Stability against breakup of charges (−1, −1, −1, −1, +3) of masses (3, 3, 3, 2, 1) in a plane

Five point charges move in a continuous plane, with H = Σ pᵢ²/2mᵢ + Σᵢ<ⱼ qᵢqⱼ/rᵢⱼ and ħ = 1. Particles 1 to 5 have charges −1, −1, −1, −1, +3 and masses 3, 3, 3, 2, 1. E is the bottom of the spectrum, at zero total momentum. No exclusion principle is imposed, as if identical particles were bosons or all had different internal states. Labels such as 15 name groups of particles. Is there a bound state, and by how much?

All bounds are rounded outwards (lower ones down, upper ones up). Percentages come from the printed numbers and, except the first trial function's, are rounded down.

By the HVZ theorem the continuum starts at the lowest breakup into two fragments. A trial energy proves binding only against lower bounds on those. A fragment with no attraction counts as 0, and a pair with attraction −g/r and ν = 1/mᵢ + 1/mⱼ has −2g²/ν. Triples are bounded below by a verified local energy (Barta) or by their pairs, and quadruples by a splitting into triples. Upper bounds come from Gaussians or from their own breakups. Rounded outwards:
15, 25, 35: g = 3, ν = 4/3, energy −13.5
45: g = 3, ν = 1.5, energy −12
125, 135, 235: [−24.145, −24.055], at least 78% below its pair 15
145, 245, 345: [−22.511, −22.425], at least 66% below its pair 15
1235: [−32.058, −30.075]
1245, 1345, 2345: [−30.414, −28.679]

The breakups, up to symmetry, are:
fragments | their charges | energy
1235 + 4 | 0, −1 | [−32.058, −30.075]
1245 + 3 | 0, −1 | [−30.414, −28.679]
125 + 34 | +1, −2 | [−24.145, −24.055]
145 + 23 | +1, −2 | [−22.511, −22.425]
124 + 35 | −3, +2 | −13.5
123 + 45 | −3, +2 | −12
1234 + 5 | −4, +3 | 0
The threshold is in [−32.058, −30.075].

A first trial function is exp(−Σ aᵢⱼrᵢⱼ²), with a₁₅ = a₂₅ = a₃₅ = 4.6, a₄₅ = 0.042 and the rest zero. Its kinetic energy is Σaν ≈ (3 × 4.6 × 4/3 + 0.042 × 1.5) ≈ 18.5. Each ⟨1/r⟩ is √(2π/Ω), where Ω is the pair's resistance in a network of conductances aᵢⱼ: Ω₁₂ = Ω₁₃ = Ω₂₃ = 0.4348, Ω₁₄ = Ω₂₄ = Ω₃₄ = 24.03, Ω₁₅ = Ω₂₅ = Ω₃₅ = 0.2174, Ω₄₅ = 23.81. The potential energy is 3 × 3.801 + 3 × 0.5113 − 9 × 5.376 − 3 × 0.5137 ≈ −37.0. The total, about −18.5, is 42% short of −32.058.

Sums of such Gaussians, symmetrized and with every aᵢⱼ locally optimized as a random search adds terms, under a growing cap on their widths, give in ball arithmetic the upper bounds U. Margins are relative, and rounded down.
Gaussians | U | margin below −32.058 | below −30.075 (no proof) | seconds
1 | −25.6 | −20.2% | −14.9% | 0.1
4 | −29.7 | −7.36% | −1.25% | 0.5
12 | −30.7 | −4.24% | 2.07% | 1.1
35 | −31.021 | −3.24% | 3.14% | 2.2
100 | −31.060 | −3.12% | 3.27% | 6.5
300 | −31.065 | −3.10% | 3.29% | 36

The best U is 0.99 below the fragments' own upper bound, but two upper bounds prove nothing. Binding stays unproved until 1235 + 4 can be shown to lie above −31.065. A separate splitting of H into triples gives E ≥ −36.36, so the binding energy is at most 6.29.

In the last trial state (⟨1/r⟩ is rounded so as to raise the energy, and ⟨r⟩ is uncertified):
pairs | qᵢqⱼ | ⟨1/r⟩ | ⟨r⟩ | ⟨r⟩ of the pair alone
12, 13, 23 | +1 | 4.6615 | 0.354 | –
14, 24, 34 | +1 | 3.5847 | 0.480 | –
15, 25, 35 | −3 | 7.8058 | 0.266 | 0.222
45 | −3 | 5.5391 | 0.406 | 0.250